Adsorbed layer on the checkerboard lattice, with V₁, V₂, V₄ and Y

The infinite checkerboard lattice consists of the integer points (x, y) with x + y odd, with metric R² = x² + y². Only symmetries that also keep the grid of points with x and y both even count. Each site has an occupation n = 0 or 1, and H = Σ V nᵢnⱼ + Σ Y nᵢnⱼnₖnₗ, counting each pair once, with couplings labelled by symmetry class. The particles model adatoms on the bridge sites of an fcc(100) face, ignoring any lower symmetry of the substrate. Y acts on every image of the square (1,0), (0,1), (2,1), (1,2) (1/2 per site).

class | R² | example | pairs per site
1 | 2 | (1,0) to (0,1) | 2
2 | 4 | (−1,0) to (1,0) | 1
4 | 10 | (3,0) to (0,1) | 4

Bound the least energy per site E₀ at each coverage θ from 0 to 1, for (V₁, V₂, V₄, Y) = (10, 6, −1, 2), (8, −2, −1, 1), (12, 6, −1, 2), (3, 1, 2, 1), (3, 2, −1, 1), (6, 4, 1, −2), (3, −1, −1, 1), (6, 2, −1, −2), (5, 1, −1, −1) and (8, 8, −2, −3).

With spatial averages θ = ⟨n⟩, P = ⟨nᵢnⱼ⟩ and U = ⟨nᵢnⱼnₖnₗ⟩, the energy per site is E = 2V₁P₁ + V₂P₂ + 4V₄P₄ + (1/2)YU. An inequality that holds in every state of a small cluster can be averaged over all the cluster's symmetry images. That makes it a linear constraint on these moments in any configuration, periodic or not. Below, a, b, c, … are the values on a cluster's sites, in order, and brackets give the classes of their pairs. Coexisting domains of two structures attain the chord between their points (θ, E). Kanamori's method proves a chord to be E₀ by writing E minus the chord as a sum of nonnegative terms.

For (10, 6, −1, 2), E = 20P₁ + 6P₂ − 4P₄ + U. A search of periodic cells suggests these structures, with moments (θ, P₁, P₂, P₄, U):
I: the empty lattice; (0, 0, 0, 0, 0); E = 0
II: particles only where 3x + y ≡ 1 mod 8 (8-site cell); (1/4, 0, 0, 1/8, 0); E = −1/2
III: particles only where y ≡ 0 mod 3 (6-site cell); (1/3, 0, 1/6, 1/6, 0); E = 1/3
IV: particles only where 3x + y ≡ 1, 3 mod 8 (8-site cell); (1/2, 1/8, 1/4, 3/8, 0); E = 5/2
V: vacancies only where y ≡ 0 mod 3 (6-site cell); (2/3, 1/3, 1/2, 1/2, 0); E = 23/3
VI: vacancies only where 3x + y ≡ 1 mod 8 (8-site cell); (3/4, 1/2, 1/2, 5/8, 0); E = 21/2
VII: the full lattice; (1, 1, 1, 1, 1); E = 23

On the 4-site cluster a (0,−1), b (1,0), c (3,0), d (0,1) [ab, bd in class 1; ad, bc in 2; ac, cd in 4], the integer N = a+b−c+d has ⟨N⟩ = 2θ and ⟨N²⟩ = 4θ + 4P₁ − 4P₄, so N(N−1) ≥ 0 gives L₁ = θ + 2P₁ − 2P₄ ≥ 0.
Chord I–II is exact, as E + 2θ = 2L₁ + 16P₁ + 6P₂ + U ≥ 0.
On the square a (0,−1), b (−1,0), c (1,0), d (0,1) [ab, ac, bd, cd in 1; ad, bc in 2], N = a+b+c+d has ⟨N⟩ = 4θ and ⟨N²⟩ = 4θ + 8P₁ + 4P₂, so (N−1)(N−2) ≥ 0 gives L₂ = 1 − 4θ + 4P₁ + 2P₂ ≥ 0.
Chord II–III is exact, as E − (10θ − 3) = 2L₁ + 3L₂ + 4P₁ + U ≥ 0.
On (1,0), (3,0), (0,1) [ac in 1; ab in 2; bc in 4], (a−b+c)(a−b+c−1) ≥ 0 gives L₃ = θ + P₁ − P₂ − P₄ ≥ 0.
Chord III–IV is exact, as E − (13θ − 4) = L₁ + 4L₂ + 2L₃ + U ≥ 0.
On the sites of L₁, N = a+b−c+d has ⟨N⟩ = 2θ and ⟨N²⟩ = 4θ + 4P₁ − 4P₄, so (N−1)(N−2) ≥ 0 gives L₄ = 1 − θ + 2P₁ − 2P₄ ≥ 0.
On the sites of L₂, N = a+b+c+d has ⟨N⟩ = 4θ and ⟨N²⟩ = 4θ + 8P₁ + 4P₂, so (N−2)(N−3) ≥ 0 gives L₅ = 3 − 8θ + 4P₁ + 2P₂ ≥ 0.
Chord IV–V is exact, as E − (31θ − 13) = 2L₃ + L₄ + 4L₅ + U ≥ 0.
On (1,0), (0,1) [in class 1], L₆ = ⟨(1−a)(1−b)⟩ = 1 − 2θ + P₁ ≥ 0.
Chord V–VI is exact, as E − (34θ − 15) = 2L₄ + 3L₅ + 4L₆ + U ≥ 0.
On (−1,0), (1,0) [in class 2], L₇ = ⟨(1−a)(1−b)⟩ = 1 − 2θ + P₂ ≥ 0.
On the square a (1,0), b (0,1), c (2,1), d (1,2), add these lines, whose means follow the arrows:
  2(a + b + c + d) → 8θ
  −3(ab + ac + bd + cd) → −12P₁
  4abcd → 4U
Over 2⁴ states the least sum is 0, so L₈ = 2θ − 3P₁ + U ≥ 0.
Chord VI–VII is exact, as E − (50θ − 27) = 2L₄ + 19L₆ + 6L₇ + L₈ ≥ 0.

So at chemical potential μ the ground state has θ = 1/4 for −2 < μ < 10, θ = 1/3 for 10 < μ < 13, θ = 1/2 for 13 < μ < 31, θ = 2/3 for 31 < μ < 34 and θ = 3/4 for 34 < μ < 50. A linear program at fixed θ also bounds E₀, starting from the range that the one-site moment leaves each term alone (Fréchet's inequalities). The table gives its bound at the θ of II, III, IV, V and VI as larger clusters are admitted, and the worst gap there, relative to the 49/16 by which IV beats a random arrangement with the same θ, which has E = 89/16.

θ | 1/4 | 1/3 | 1/2 | 2/3 | 3/4 | gap
each term alone (Fréchet) | −1 | −4/3 | −2 | 6 | 10 | 147%
plus L on ≤ 3 sites | −1 | −4/3 | −2 | 6 | 10 | 147%
plus L on ≤ 4 sites | −1/2 | 1/3 | 5/2 | 23/3 | 21/2 | 0

For (8, −2, −1, 1), E = 16P₁ − 2P₂ − 4P₄ + (1/2)U. The candidates are:
I: θ = 0, E = 0
III: θ = 1/3, E = −1
VIII: particles only where x ≡ 0 mod 2 (2-site cell); (1/2, 0, 1/2, 0, 0); E = −1
V: θ = 2/3, E = 7/3
IX: vacancies only at (0,−1), (3,0), (0,1), (1,4), with periods (4,4), (4,−4) (16-site 2√2×2√2 cell); (3/4, 1/2, 5/8, 5/8, 0); E = 17/4
VII: θ = 1, E = 21/2

Chord I–III is exact, as E + 3θ = L₁ + 2L₃ + 12P₁ + (1/2)U ≥ 0.
Chord III–VIII is exact, as E + 1 = L₂ + 4L₃ + 8P₁ + (1/2)U ≥ 0.
Chord VIII–V is exact, as E − (20θ − 11) = 4L₃ + L₅ + 8L₆ + (1/2)U ≥ 0.
Chord V–IX is exact, as E − (23θ − 13) = 2L₃ + L₄ + 12L₆ + (1/2)U ≥ 0.
Chord IX–VII is exact, as E − (25θ − 29/2) = 2L₃ + L₄ + (27/2)L₆ + (1/2)L₈ ≥ 0.
So θ = 1/3 for −3 < μ < 0, θ = 1/2 for 0 < μ < 20, θ = 2/3 for 20 < μ < 23 and θ = 3/4 for 23 < μ < 25. At θ = 1/2 the linear program's bound, with Fréchet's inequalities always kept, drops from −1 to −2 without L₃. No other single L matters there.

For (12, 6, −1, 2), E = 24P₁ + 6P₂ − 4P₄ + U. The candidates are:
I: θ = 0, E = 0
II: θ = 1/4, E = −1/2
III: θ = 1/3, E = 1/3
VIII: θ = 1/2, E = 3
V: θ = 2/3, E = 9
VI: θ = 3/4, E = 25/2
VII: θ = 1, E = 27

Chord I–II is exact, as E + 2θ = 2L₁ + 20P₁ + 6P₂ + U ≥ 0.
Chord II–III is exact, as E − (10θ − 3) = 2L₁ + 3L₂ + 8P₁ + U ≥ 0.
Chord III–VIII is exact, as E − (16θ − 5) = 5L₂ + 4L₃ + U ≥ 0.
Chord VIII–V is exact, as E − (36θ − 15) = 4L₃ + 5L₅ + U ≥ 0.
Chord V–VI is exact, as E − (42θ − 19) = 2L₄ + 3L₅ + 8L₆ + U ≥ 0.
Chord VI–VII is exact, as E − (58θ − 31) = 2L₄ + 23L₆ + 6L₇ + L₈ ≥ 0.
So θ = 1/4 for −2 < μ < 10, θ = 1/3 for 10 < μ < 16, θ = 1/2 for 16 < μ < 36, θ = 2/3 for 36 < μ < 42 and θ = 3/4 for 42 < μ < 58. At θ = 1/2 the linear program's bound drops from 3 to 2 without L₃. No other single L matters there.

For (3, 1, 2, 1), E = 6P₁ + P₂ + 8P₄ + (1/2)U. The candidates are:
I: θ = 0, E = 0
X: particles only at (0,1), with periods (2,2), (2,−2) (4-site √2×√2 cell); (1/4, 0, 0, 0, 0); E = 0
VIII: θ = 1/2, E = 1/2
XI: vacancies only at (1,0), with periods (2,2), (2,−2) (4-site √2×√2 cell); (3/4, 1/2, 1/2, 1/2, 0); E = 15/2
VII: θ = 1, E = 31/2

Chord I–X is exact, as E = 6P₁ + P₂ + 8P₄ + (1/2)U ≥ 0.
Chord X–VIII is exact, as E − (2θ − 1/2) = (1/2)L₂ + 4P₁ + 8P₄ + (1/2)U ≥ 0.
On (3,0), (0,1) [in class 4], L₉ = ⟨(1−a)(1−b)⟩ = 1 − 2θ + P₄ ≥ 0.
Chord VIII–XI is exact, as E − (28θ − 27/2) = (1/2)L₅ + 4L₆ + 8L₉ + (1/2)U ≥ 0.
Chord XI–VII is exact, as E − (32θ − 33/2) = (15/2)L₆ + L₇ + (1/2)L₈ + 8L₉ ≥ 0.
So θ = 1/4 for 0 < μ < 2, θ = 1/2 for 2 < μ < 28 and θ = 3/4 for 28 < μ < 32.

For (3, 2, −1, 1), E = 6P₁ + 2P₂ − 4P₄ + (1/2)U. The candidates are:
I: θ = 0, E = 0
II: θ = 1/4, E = −1/2
IV: θ = 1/2, E = −1/4
VI: θ = 3/4, E = 3/2
VII: θ = 1, E = 9/2

Chord I–II is exact, as E + 2θ = 2L₁ + 2P₁ + 2P₂ + (1/2)U ≥ 0.
On (0,−1), (3,0), (0,1) [ac in 2; ab, bc in 4], (a−b+c)(a−b+c−1) ≥ 0 gives L₁₀ = θ + P₂ − 2P₄ ≥ 0.
Chord II–IV is exact, as E − (θ − 3/4) = (3/2)L₁ + (3/4)L₂ + (1/2)L₁₀ + (1/2)U ≥ 0.
Chord IV–VI is exact, as E − (7θ − 15/4) = (3/2)L₄ + (3/4)L₅ + (1/2)L₁₀ + (1/2)U ≥ 0.
Chord VI–VII is exact, as E − (12θ − 15/2) = 2L₄ + (7/2)L₆ + 2L₇ + (1/2)L₈ ≥ 0.
So θ = 1/4 for −2 < μ < 1, θ = 1/2 for 1 < μ < 7 and θ = 3/4 for 7 < μ < 12. At θ = 1/2 the linear program's bound drops from −1/4 to −1/2 without L₁₀. No other single L matters there.

For (6, 4, 1, −2), E = 12P₁ + 4P₂ + 4P₄ − U. The candidates are:
I: θ = 0, E = 0
X: θ = 1/4, E = 0
VIII: θ = 1/2, E = 2
XII: vacancies only where y ≡ 1 mod 4 (4-site cell); (3/4, 1/2, 1/2, 1/2, 1/2); E = 19/2
VII: θ = 1, E = 19

On the sites of L₈, add:
  ab + ac + bd + cd → 4P₁
  −4abcd → −4U
Over 2⁴ states the least sum is 0, so L₁₁ = P₁ − U ≥ 0.
Chord I–X is exact, as E = L₁₁ + 11P₁ + 4P₂ + 4P₄ ≥ 0.
Chord X–VIII is exact, as E − (8θ − 2) = 2L₂ + L₁₁ + 3P₁ + 4P₄ ≥ 0.
Chord VIII–XII is exact, as E − (30θ − 13) = 2L₅ + 3L₆ + 4L₉ + L₁₁ ≥ 0.
Chord XII–VII is exact, as E − (38θ − 19) = 11L₆ + 4L₇ + 4L₉ + L₁₁ ≥ 0.
So θ = 1/4 for 0 < μ < 8, θ = 1/2 for 8 < μ < 30 and θ = 3/4 for 30 < μ < 38. At θ = 1/2 the linear program's bound drops from 2 to 3/2 without L₁₁. No other single L matters there.

For (3, −1, −1, 1), E = 6P₁ − P₂ − 4P₄ + (1/2)U. The candidates are:
I: θ = 0, E = 0
III: θ = 1/3, E = −5/6
IV: θ = 1/2, E = −1
V: θ = 2/3, E = −1/2
IX: θ = 3/4, E = −1/8
VII: θ = 1, E = 3/2

Chord I–III is exact, as E + (5/2)θ = (3/2)L₁ + L₃ + 2P₁ + (1/2)U ≥ 0.
Chord III–IV is exact, as E − (−θ − 1/2) = L₁ + (1/2)L₂ + 2L₃ + (1/2)U ≥ 0.
Chord IV–V is exact, as E − (3θ − 5/2) = 2L₃ + L₄ + (1/2)L₅ + (1/2)U ≥ 0.
Chord V–IX is exact, as E − ((9/2)θ − 7/2) = L₃ + (3/2)L₄ + 2L₆ + (1/2)U ≥ 0.
Chord IX–VII is exact, as E − ((13/2)θ − 5) = L₃ + (3/2)L₄ + (7/2)L₆ + (1/2)L₈ ≥ 0.
So θ = 1/3 for −5/2 < μ < −1, θ = 1/2 for −1 < μ < 3, θ = 2/3 for 3 < μ < 9/2 and θ = 3/4 for 9/2 < μ < 13/2. At θ = 1/2 the linear program's bound drops from −1 to −3/2 without L₃. No other single L matters there.

For (6, 2, −1, −2), E = 12P₁ + 2P₂ − 4P₄ − U. The candidates are:
I: θ = 0, E = 0
II: θ = 1/4, E = −1/2
III: θ = 1/3, E = −1/3
IV: θ = 1/2, E = 1/2
XIII: vacancies only at (3,0), (−2,1), (0,1), (3,2), with periods (4,4), (4,−4) (16-site 2√2×2√2 cell); (3/4, 1/2, 1/2, 5/8, 1/4); E = 17/4
VII: θ = 1, E = 9

Chord I–II is exact, as E + 2θ = 2L₁₀ + L₁₁ + 11P₁ ≥ 0.
Chord II–III is exact, as E − (2θ − 1) = 2L₁ + L₂ + L₁₁ + 3P₁ ≥ 0.
On a (1,0), b (−2,1), c (0,1), d (2,1), e (1,2), add:
  b → θ
  ac + ce → 2P₁
  −(ab + be) → −2P₄
  ae − bc → 0, in a further class 2′, with R² = 4
  −acde → −U
Over 2⁵ states the least sum is 0, so L₁₂ = θ + 2P₁ − 2P₄ − U ≥ 0.
Chord III–IV is exact, as E − (5θ − 2) = 2L₂ + 2L₃ + L₁₂ ≥ 0.
On the sites of L₁₂, add:
  2b − 2(a + c + d + e) → −6θ
  2(ac + ce) + ad + de → 6P₁
  −(ab + be) → −2P₄
  ae + cd − 2bc → 0, in class 2′
  −acde → −U
Over 2⁵ states the least sum is −3, so L₁₃ = 3 − 6θ + 6P₁ − 2P₄ − U ≥ 0.
Chord IV–XIII is exact, as E − (15θ − 7) = L₄ + L₅ + L₁₃ ≥ 0.
Chord XIII–VII is exact, as E − (19θ − 10) = L₄ + 4L₆ + 2L₇ + L₁₃ ≥ 0.
So θ = 1/4 for −2 < μ < 2, θ = 1/3 for 2 < μ < 5, θ = 1/2 for 5 < μ < 15 and θ = 3/4 for 15 < μ < 19.

For (5, 1, −1, −1), E = 10P₁ + P₂ − 4P₄ − (1/2)U. The candidates are:
I: θ = 0, E = 0
II: θ = 1/4, E = −1/2
III: θ = 1/3, E = −1/2
IV: θ = 1/2, E = 0
V: θ = 2/3, E = 11/6
XIII: θ = 3/4, E = 23/8
VII: θ = 1, E = 13/2

Chord I–II is exact, as E + 2θ = L₁ + L₁₀ + (1/2)L₁₁ + (15/2)P₁ ≥ 0.
Chord II–III is exact, as E + 1/2 = 2L₁ + (1/2)L₂ + (1/2)L₁₁ + (7/2)P₁ ≥ 0.
Chord III–IV is exact, as E − (3θ − 3/2) = (1/2)L₁ + (3/2)L₂ + 2L₃ + (1/2)L₁₂ ≥ 0.
Chord IV–V is exact, as E − (11θ − 11/2) = L₃ + L₄ + L₅ + (1/2)L₁₃ ≥ 0.
Chord V–XIII is exact, as E − ((25/2)θ − 13/2) = (3/2)L₄ + (1/2)L₅ + 2L₆ + (1/2)L₁₃ ≥ 0.
Chord XIII–VII is exact, as E − ((29/2)θ − 8) = (3/2)L₄ + 4L₆ + L₇ + (1/2)L₁₃ ≥ 0.
So θ = 1/4 for −2 < μ < 0, θ = 1/3 for 0 < μ < 3, θ = 1/2 for 3 < μ < 11, θ = 2/3 for 11 < μ < 25/2 and θ = 3/4 for 25/2 < μ < 29/2.

For (8, 8, −2, −3), E = 16P₁ + 8P₂ − 8P₄ − (3/2)U. The candidates are:
I: θ = 0, E = 0
II: θ = 1/4, E = −1
IV: θ = 1/2, E = 1
XIII: θ = 3/4, E = 53/8
VII: θ = 1, E = 29/2

Chord I–II is exact, as E + 4θ = 4L₁₀ + (3/2)L₁₁ + (29/2)P₁ + 4P₂ ≥ 0.
Chord II–IV is exact, as E − (8θ − 3) = (1/2)L₁ + 3L₂ + 2L₁₀ + (3/2)L₁₂ ≥ 0.
On a (−1,0), b (1,0), c (−2,1), d (0,1), e (2,1), f (−1,2), g (1,2), add:
  2(c + e) − 2(a + b + f + g) − 4d → −8θ
  2(ad + bd + df + dg) → 8P₁
  ab + fg → 2P₂
  −(ae + bc + cg + ef) → −4P₄
  af + bg − (cd + de) → 0, in class 2′
  −(acdf + bdeg) → −2U
Over 2⁷ states the least sum is −4, so L₁₄ = 2 − 4θ + 4P₁ + P₂ − 2P₄ − U ≥ 0.
Chord IV–XIII is exact, as E − ((45/2)θ − 41/4) = (1/2)L₄ + (9/4)L₅ + 2L₁₀ + (3/2)L₁₄ ≥ 0.
Chord XIII–VII is exact, as E − ((63/2)θ − 17) = (5/2)L₄ + 5L₆ + (13/2)L₇ + (3/2)L₁₄ ≥ 0.
So θ = 1/4 for −4 < μ < 8, θ = 1/2 for 8 < μ < 45/2 and θ = 3/4 for 45/2 < μ < 63/2. At θ = 1/2 the linear program's bound drops from 1 to 0 without L₁₀. No other single L matters there.

The searches whose results were kept took 0.9 s.